Squares of spin sums for a Heisenberg magnet on a graph of six sites and nine bonds

Site i has spin sᵢ and spin vector Sᵢ (ħ = 1). Enclose the lowest eigenvalue E₀ of
  (a) H = S₁·S₂ + S₁·S₃ + S₂·S₄ + S₂·S₅ + S₃·S₄ + S₃·S₅ + S₄·S₅ + S₄·S₆ + S₅·S₆, with all spins 7/2
  (b) H = 2S₁·S₂ + 3S₁·S₃ + 3S₂·S₄ + 3S₂·S₅ + S₃·S₄ + S₃·S₅ + 3S₄·S₅ + S₄·S₆ + S₅·S₆, with all spins 2

Bounds are rounded outwards (lower ones down, upper ones up). Percentages come from the rounded numbers as printed, and those for product states are rounded up.

(a) Each Sᵢ² is a number, so any diagonal may be added to the matrix of couplings. The diagonal (2, 3, 3, 2, 2, 2) makes it positive semidefinite:
  2H + 2S₁² + 3S₂² + 3S₃² + 2S₄² + 2S₅² + 2S₆² = (1/2)(2S₁ + S₂ + S₃)² + (1/2)(S₄ + S₅ + 2S₆)² + (1/6)(2S₂ + 2S₃ + 3S₄ + S₅)² + (1/3)(S₂ + S₃ + 2S₅)² + (3/2)(S₂ − S₃)².
So E₀ ≥ −[2·(63/4) + 3·(63/4) + 3·(63/4) + 2·(63/4) + 2·(63/4) + 2·(63/4)]/2 = −441/4 = −110.25. Not every square can vanish:
  (2S₁ + S₂ + S₃)² ≥ 7. With A = S₁ and B = S₂ + S₃ it equals 2(A + B)² + 2A² − B², which is least when A + B, A and B have the spins 5/2, 7/2 and 6.
  (S₄ + S₅ + 2S₆)² ≥ 7. With A = S₄ + S₅ and B = S₆ it equals 2(A + B)² − A² + 2B², which is least when the spins are 5/2, 6 and 7/2.
  (S₂ + S₃ + 2S₅)² ≥ 7. With A = S₂ + S₃ and B = S₅ it equals 2(A + B)² − A² + 2B², which is least when the spins are 5/2, 6 and 7/2.
  (S₂ − S₃)² ≥ 7. With A = S₂ and B = S₃ it equals −(A + B)² + 2A² + 2B², which is least when the spins are 7, 7/2 and 7/2.
This adds [(1/2)·7 + (1/2)·7 + (1/3)·7 + (3/2)·7]/2, and E₀ ≥ −301/3 ≥ −100.3334.

For an upper bound, take coherent spins in a plane, with sites 1 to 6 at 0°, 180°, 180°, 0°, 0°, 180°. Each bond gives its coupling times sᵢsⱼ times a cosine. Leaving out any zeros, ⟨H⟩ = (49/4)·(−1) + (49/4)·(−1) + (49/4)·(−1) + (49/4)·(−1) + (49/4)·(−1) + (49/4)·(−1) + 49/4 + (49/4)·(−1) + (49/4)·(−1) = −343/4 = −85.75. For classical vectors of lengths sᵢ the same identity gives H ≥ −343/4, so this is a classical ground state.

To do better, take the state with
  S₁ + S₄ + S₅ (spin 21/2) and S₂ + S₃ + S₆ (spin 21/2) coupled to spin 0, with scalar product −483/4
In a group of sites at its largest spin p, Sᵢ acts as sᵢ/p times the group's spin, and an inner bond gives sᵢsⱼ. This gives ⟨H⟩ = −161/12 − 161/12 − 161/12 − 161/12 − 161/12 − 161/12 + 49/4 − 161/12 − 161/12 = −1141/12 ≤ −95.0833.

Hence −100.3334 ≤ E₀ ≤ −95.0833, a gap of 5.5% of the trial energy's depth below the spectrum's mean (at 0).

(b) The diagonal (5, 7, 9/2, 3, 3, 2) makes the couplings positive semidefinite:
  2H + 5S₁² + 7S₂² + (9/2)S₃² + 3S₄² + 3S₅² + 2S₆² = (1/2)(S₄ + S₅ + 2S₆)² + (1/5)(5S₁ + 2S₂ + 3S₃)² + (1/10)(6S₂ + 2S₃ + 5S₄ + 5S₅)² + (1/65)(13S₂ − 12S₃)² + (11/130)S₃².
So E₀ ≥ −[5·6 + 7·6 + (9/2)·6 + 3·6 + 3·6 + 2·6]/2 = −147/2 = −73.5. Also
  (S₄ + S₅ + 2S₆)² ≥ 4. With A = S₄ + S₅ and B = S₆ it equals 2(A + B)² − A² + 2B², which is least when the spins are 1, 3 and 2.
  (13S₂ − 12S₃)² ≥ 630. With A = S₂ and B = S₃ it equals −156(A + B)² + 325A² + 300B², which is least when the spins are 4, 2 and 2.
  S₃² ≥ 6, as its spin is at least 2.
This adds [(1/2)·4 + (1/65)·630 + (11/130)·6]/2, and E₀ ≥ −337/5 = −67.4.

For an upper bound, take coherent spins in a plane, with sites 1 to 6 at 0°, 180°, 180°, 330°, 30°, 180°. Then ⟨H⟩ = 8·(−1) + 12·(−1) + 12·(−√3/2) + 12·(−√3/2) + 4·(−√3/2) + 4·(−√3/2) + 12·(1/2) + 4·(−√3/2) + 4·(−√3/2) = −14 − 20√3 ≤ −48.6410. For classical vectors the same identity gives H ≥ −49, so no product state is more than 0.8% deeper.

To do better, take the state with
  S₂ + S₃ + S₆ (spin 6) and S₁ + S₄ + S₅ (spin 6) coupled to spin 0, with scalar product −42
This gives ⟨H⟩ = 2·(−14/3) + 3·(−14/3) + 3·(−14/3) + 3·(−14/3) − 14/3 − 14/3 + 3·4 − 14/3 − 14/3 = −58.

Hence −67.4 ≤ E₀ ≤ −58, a gap of 16% of the trial energy's depth below the spectrum's mean (at 0). Numerically (uncertified) E₀ ≈ −59.8413, so the lower bound has 80% of the slack.